The order of the low levels of LiHeH⁴⁺ (line, R = 1.25 bohr)

Two electrons move in the continuum around fixed nuclei: Li, H and He lie on a line in that order, with spacing R, where R = 1.25. In atomic units Ĥ = h₁ + h₂ + 1/r₁₂, with h = −∇²/2 − 3/r_Li − 1/r_H − 2/r_He. Energies omit the nuclear repulsion, 2/1.25 + 3/1.25 + 6/2.5 = 6.4. The point group is C∞v, of whose rotations about the z axis only multiples of 45° are used to sort the states. Levels are numbered 1¹Σ⁺, 2¹Σ⁺, … in each sector. How much of their order can be proved?

Bounds are rounded outwards (lower ones down, upper ones up). Gaps come from the printed numbers.

The states of h below −0.81 are counted by the eigenvalues above 1 of its Birman–Schwinger kernel. Expanding that in 1950 Sturmians, with a bound on the rest, shows that eigenvalue number 32 is at most 0.975, so there are only 31: 11×σ + 6×π + 3×δ + φ. Gaussian orbitals |i⟩ approximate those, and 3×σ + 2×π more allow for correlation. Bounds on their residuals prove h ≥ Σ eᵢ|i⟩⟨i| − 0.81(1 − P), where P projects on all 38. These are the main ones used below, with their radius about the centre of charge, their mean inverse distance from each kind of centre (which shows where they sit) and their e:

orbital | √⟨r²⟩ | ⟨1/r_Li⟩ | ⟨1/r_H⟩ | ⟨1/r_He⟩ | e
1σ | 1.14 | 2.95 | 0.85 | 0.41 | −6.135
2σ | 1.37 | 0.57 | 1.13 | 1.69 | −4.203
3σ | 1.37 | 0.85 | 1.24 | 1.16 | −3.087
1π | 1.61 | 0.78 | 0.74 | 0.49 | −2.592
4σ | 2.3 | 0.80 | 0.52 | 0.34 | −2.188
2π | 2.1 | 0.56 | 0.58 | 0.62 | −1.936

Without repulsion a configuration has its bare energy, the sum of its e. A state with an electron outside P is only known to lie above −6.135 − 0.81 = −6.945, a ceiling on every bound from these orbitals. Bazley's projection restores part of the repulsion: by Cauchy–Schwarz, 1/r₁₂ is at least the operator that is (Q r₁₂ Q)⁻¹ on a set Q of configurations and 0 elsewhere, so that replacement lowers every level. Here Q holds all 1444 products, and the true Ĥ in the same space gives upper bounds (19 s). Each gap is relative to the level's distance below the one-electron ion at −6.133.

level | leading configuration (uncertified) | its bare energy | lower | upper | gap
1¹Σ⁺ | (1σ)² 93% | −6.135 − 6.135 = −12.270 | −10.734 | −10.591 | 3.2%
1³Σ⁺ | 1σ 2σ 98% | −6.135 − 4.203 = −10.338 | −9.848 | −9.838 | 0.27%
2¹Σ⁺ | 1σ 2σ 92% | −6.135 − 4.203 = −10.338 | −9.803 | −9.775 | 0.77%
2³Σ⁺ | 1σ 3σ 97% | −6.135 − 3.087 = −9.222 | −8.571 | −8.548 | 0.95%
3¹Σ⁺ | 1σ 3σ 91% | −6.135 − 3.087 = −9.222 | −8.441 | −8.370 | 3.2%
1³Π | 1σ 1π 92% | −6.135 − 2.592 = −8.727 | −8.095 | −8.080 | 0.77%
1¹Π | 1σ 1π 86% | −6.135 − 2.592 = −8.727 | −8.058 | −8.033 | 1.3%
3³Σ⁺ | 1σ 4σ 87% | −6.135 − 2.188 = −8.323 | −7.753 | −7.737 | 1.0%
4¹Σ⁺ | 1σ 4σ 68% | −6.135 − 2.188 = −8.323 | −7.712 | −7.683 | 1.9%
2³Π | 1σ 2π 89% | −6.135 − 1.936 = −8.071 | −7.574 | −7.552 | 1.6%

The same calculation puts every other level at −7.542 or above, so exactly 4·1 + 1·2 + 3·3 + 2·6 = 27 states lie lower, counting each level's spin and spatial degeneracy. The proved order is 1¹Σ⁺ < 1³Σ⁺ < 2¹Σ⁺ < 2³Σ⁺ < 3¹Σ⁺ < 1³Π < 1¹Π < 3³Σ⁺ < 4¹Σ⁺ < 2³Π.

Separate Temple–Lehmann bounds with correlated Gaussians narrow 1¹Σ⁺ to [−10.6021401, −10.6020993], 1³Σ⁺ to [−9.8389447, −9.8388966] and 1³Π to [−8.083456, −8.082678].

Where one configuration makes up at least half of both a triplet and a singlet of the same symmetry, the best of these enclosures test Hund's rule. The means are those of the pure configuration in each spin:

configuration | levels | ⟨r₁₂⟩ | ⟨1/r₁₂⟩ | singlet − triplet | lower level
1σ 2σ | 1³Σ⁺, 2¹Σ⁺ | 2.18, 2.13 | 0.515, 0.584 | [0.0358966, 0.0639447] | triplet
1σ 3σ | 2³Σ⁺, 3¹Σ⁺ | 1.85, 1.74 | 0.679, 0.865 | [0.107, 0.201] | triplet
1σ 1π | 1³Π, 1¹Π | 1.69, 1.60 | 0.706, 0.817 | [0.024678, 0.050456] | triplet
1σ 4σ | 3³Σ⁺, 4¹Σ⁺ | 1.86, 1.82 | 0.636, 0.766 | [0.025, 0.070] | triplet